A two-dimensional donor at the focus of a hard ellipse

Let r₁ and r₂ be the distances from z = −1.5 and z = 1.5 on the axis. An electron is kept to r₁ + r₂ < 6, with ψ = 0 on the boundary and H = −½∇² − 1/r₂, in effective atomic units. Enclose E, the lowest level that is odd in y, in the continuum (y, z) plane.

Bounds are rounded outwards (lower ones down, upper ones up), as are the least and greatest ratios before they are added. Gaps come from the printed numbers.

Removing the wall gives E ≥ −2/9. The disc of radius 1.5 about the nucleus fits inside, so a local-energy bound in it gives E ≤ 1.848. The disc of radius 4.5 contains the cavity, so a local-energy bound in it gives E ≥ −0.1517.

With ξ, η = (r₁ ± r₂)/3 and ψ = y f(ξ)g(η), 2r₁r₂(H − ε)ψ/ψ = α(ξ) + β(η), where
  αf = (1 − ξ²)f″ − 3ξf′ − (4.5εξ² + 3ξ)f,
  βg = (η² − 1)g″ + 3ηg′ + (4.5εη² − 3η)g.
For positive f and g that vanish at the wall, min α + min β ≥ 0 proves E ≥ ε, and max α + max β ≤ 0 proves E ≤ ε, since (H − ε)ψ/ψ then has one sign (Barta). Put ξ = 1 + t in f and η = 1 − 2t in g, with derivatives in t from now on. When a quotient's numerator and denominator are expanded in t^j(1 − t)^(n − j), it is a weighted mean of the ratios of their coefficients.

At ε = 0.34:
  αf = −(2t + t²)f″ − (3 + 3t)f′ − (4.53 + 6.06t + 1.53t²)f, and a finite α needs f″(1) = −2f′(1),
  f = (1 − t)(44 − 27t + 2t² + t³) = 44 − 71t + 29t² − t³ − t⁴,
  α = (13.68 − 8.33t + 12.24t² + 0.66t³ − 9.12t⁴ − 1.53t⁵)/(44 − 27t + 2t² + t³),
  with ratios 13.68/44 ≈ 0.311, 60.07/193 ≈ 0.311, 115.72/334 ≈ 0.346, 124.2/285 ≈ 0.436, 64/120 ≈ 0.533, 7.6/20 ≈ 0.380.
  βg = −(t − t²)g″ − (1.5 − 3t)g′ − (1.47 + 0.12t − 6.12t²)g,
  g = 11 − 9t − 4t² + 5t³ − t⁴,
  β = (−2.67 + 4.91t − 10.22t² + 31.05t³ − 47.61t⁴ + 30.72t⁵ − 6.12t⁶)/(11 − 9t − 4t² + 5t³ − t⁴),
  with ratios −2.67/11 ≈ −0.243, −11.11/57 ≈ −0.195, −25.72/116 ≈ −0.222, −14.13/119 ≈ −0.119, −6.73/65 ≈ −0.104, −3.7/18 ≈ −0.206, 0.06/2 ≈ 0.030.
Since 0.31 − 0.25 > 0, E ≥ 0.34.

At ε = 0.39:
  αf = −(2t + t²)f″ − (3 + 3t)f′ − (4.755 + 6.51t + 1.755t²)f,
  f = (1 − t)(39 − 23t + t² + t³) = 39 − 62t + 24t² − t⁴,
  α = (0.555 − 12.525t + 16.53t² + 5.1t³ − 8.265t⁴ − 1.755t⁵)/(39 − 23t + t² + t³),
  with ratios 0.555/39 ≈ 0.0142, −9.75/172 ≈ −0.0567, −28.02/299 ≈ −0.0937, −14.91/256 ≈ −0.0582, 4.2/108 ≈ 0.0389, −0.36/18 ≈ −0.0200.
  βg = −(t − t²)g″ − (1.5 − 3t)g′ − (1.245 + 1.02t − 7.02t²)g,
  g = 17 − 12t − 10t² + 10t³ − 2t⁴,
  β = (−3.165 + 11.6t − 40.97t² + 99.51t³ − 125.91t⁴ + 72.24t⁵ − 14.04t⁶)/(17 − 12t − 10t² + 10t³ − 2t⁴),
  with ratios −3.165/17 ≈ −0.1862, −7.39/90 ≈ −0.0821, −30.445/185 ≈ −0.1646, −11.67/190 ≈ −0.0614, −4.675/103 ≈ −0.0454, −5.92/28 ≈ −0.2114, −0.735/3 ≈ −0.2450.
Since 0.039 − 0.045 < 0, E ≤ 0.39.

Polynomials fitted to flatten α and β do better, and are checked exactly. Numerical solutions guide the fits and each ε. The ranges are taken at ε ≈ E, and gaps are relative to the rise 0.587 above the free level.
degree | range of α | range of β | lower | upper | relative gap | seconds
2 | 4.6 | 0.60 | 0.23 | 1.13 | 1.5 | 0.2
3 | 0.30 | 0.11 | 0.334 | 0.422 | 0.15 | 0.2
4 | 0.052 | 0.010 | 0.359 | 0.371 | 0.020 | 0.1
6 | 1.6e-4 | 6.2e-5 | 0.364314 | 0.364352 | 6.5e-5 | 0.1
8 | 2.8e-7 | 9.5e-8 | 0.364333720 | 0.364333781 | 1.0e-7 | 0.1
α and β approach the separation constants 0.1595 and −0.1595 (uncertified).

Scaling the wall and both foci together:
focus's z | lower | upper
1.05 | 1.19179 | 1.19180
1.35 | 0.54354 | 0.54355
1.5 | 0.36433 | 0.36434
2.1 | 0.01532 | 0.01533